Can H₁₀⁹⁺ as a tetrahedron with a larger concentric octahedron hold together at any size?

Nuclei 1–4 (charge 1) are 0.8a from the origin along (1,1,1), (1,−1,−1), (−1,1,−1) and (−1,−1,1); nuclei 5–10 (charge 1) are 1.2a from the origin along ±x, ±y and ±z. They are held fixed. An electron in ℝ³, at distances r₁, …, r₁₀ from them, has H = −½Δ − 1/r₁ − … − 1/r₁₀ in atomic units. Does its ground energy E(a), plus the nuclear repulsion, ever fall below hydrogen's −0.5? If the charges are multiplied by t, below which t* does some size fall under the scaled atom's −0.5t²?

Bounds are rounded outwards (lower ones down, upper ones up), with coefficients of −1/a² rounded up and sizes after "up to" rounded down. The gap comes from the printed bounds.

The point group Td makes the sites within {1–4} and {5–10} equivalent. The repulsion is u/a with u = 12/0.986 + 6/1.31 + 12/1.70 + 12/1.79 + 3/2.4, which with exact distances is between 31.8 and 31.9. So H₁₀⁹⁺ can be bound only where B = a(−0.5 − E) exceeds u.

Large a. For any vector field F, ‖∇ψ + Fψ‖² ≥ 0 shows that E is above the least value of W = potential + ½div F − ½F². Take F radial, of size Z(1 − r²/(0.49a)²), within 0.49a of each nucleus Z, and zero elsewhere. There the other charges Z′, at distances xa, attract by at most Φ/a + Gr/a², with Φ = Σ Z′/x and G = Σ Z′/(x(x − 0.49)). So W ≥ −Z²/2 − Φ/a − Gr/a² + (Z²r²/2 − 2Zr)/(0.49a)². Minimizing over r leaves −Z²/2 − Φ/a − (2 + 0.2401G/Z)²/(0.4802a²). Outside, W is harmonic, and it jumps up on leaving a sphere, so it is no lower. With exact distances and Φ and G rounded up, E is above the least of these:
site 1: Φ = 3/0.986 + 3/1.31 + 3/1.79 ≈ 7.03 and G = 3/(0.986×0.496) + 3/(1.31×0.816) + 3/(1.79×1.30) ≈ 10.26, giving −0.5 − 7.03/a − 41.5/a²;
site 5: Φ = 2/0.986 + 4/1.70 + 2/1.79 + 1/2.4 ≈ 5.93 and G = 2/(0.986×0.496) + 4/(1.70×1.21) + 2/(1.79×1.30) + 1/(2.4×1.91) ≈ 7.13, giving −0.5 − 5.93/a − 28.7/a².

Small a. E rises with a (Lieb–Simon) from the united atom's −50, so B ≤ u up to a = 31.8/49.5 ≥ 0.64. Birman–Schwinger floors carry that on. They keep one shell of Sturmians a site, and overstate the attraction by giving all later shells the next one's strength, 1/2:
E(0.64) ≥ −16.4 covers a ≤ 31.8/15.9, so up to 2.
From 2 on, the large-a formula gives B ≤ 27.8 ≤ 31.8. So no size of this H₁₀⁹⁺ is bound. It takes one step with one shell (10 ms) and one step with 2 shells (10 ms).

Charges times t, at size a/t, have t² times the energy and t³ times the repulsion, so t* = sup B/u. (Below it the cluster beats one atom and bare nuclei, though it may still break up in other ways.) The floors below use 18 shells, or where starred Neumann bracketing with a sphere around each nucleus. Between rows E rises, and a²E lies above its chord, being a minimum of functions linear in a. That gives a ceiling on B throughout the stretch from the row before. The last column, from Gaussians, is uncertified.
a | E ≥ | B ≤ | B ≤, throughout | B ≈
0.5 | −13.72 | 6.61 | 6.86 | 6.60
1 | −7.967 | 7.47 | 7.47 | 7.47
1.5 | −5.659 | 7.74 | 7.74 | 7.74
2 | −4.405 | 7.81 | 7.82 | 7.81
2.5 | −3.617 | 7.80 | 7.82 | 7.79
3 | −3.076 | 7.73 | 7.80 | 7.72
4 | −2.385 | 7.54 | 7.73 | 7.53
5 | −1.972 | 7.36 | 7.54 | 7.33
6 | −1.710 | 7.26 | 7.36 | 7.18
8 | −1.416 | 7.33 | 7.38 | 7.06
10 | −1.266 | 7.66 | 7.66 | 7.04
12 | −1.183 | 8.20 | 8.20 | 7.03
15 | −1.123 | 9.35 | 9.35 | 7.02
20 | −0.9506* | 9.02 | 9.39 | 7.02
Beyond 20, the large-a formula gives B ≤ 9.11. At a = 2 a Sturmian trial function has E ≤ −4.402, so B reaches 7.8. The ceiling 9.39 comes from 15 ≤ a ≤ 20, where B is really about 7.02, so most of the slack there is in the floors. So 7.8/31.9 ≤ t* ≤ 9.39/31.8, or t* is in [0.244, 0.296], a gap of 21% of the lower end.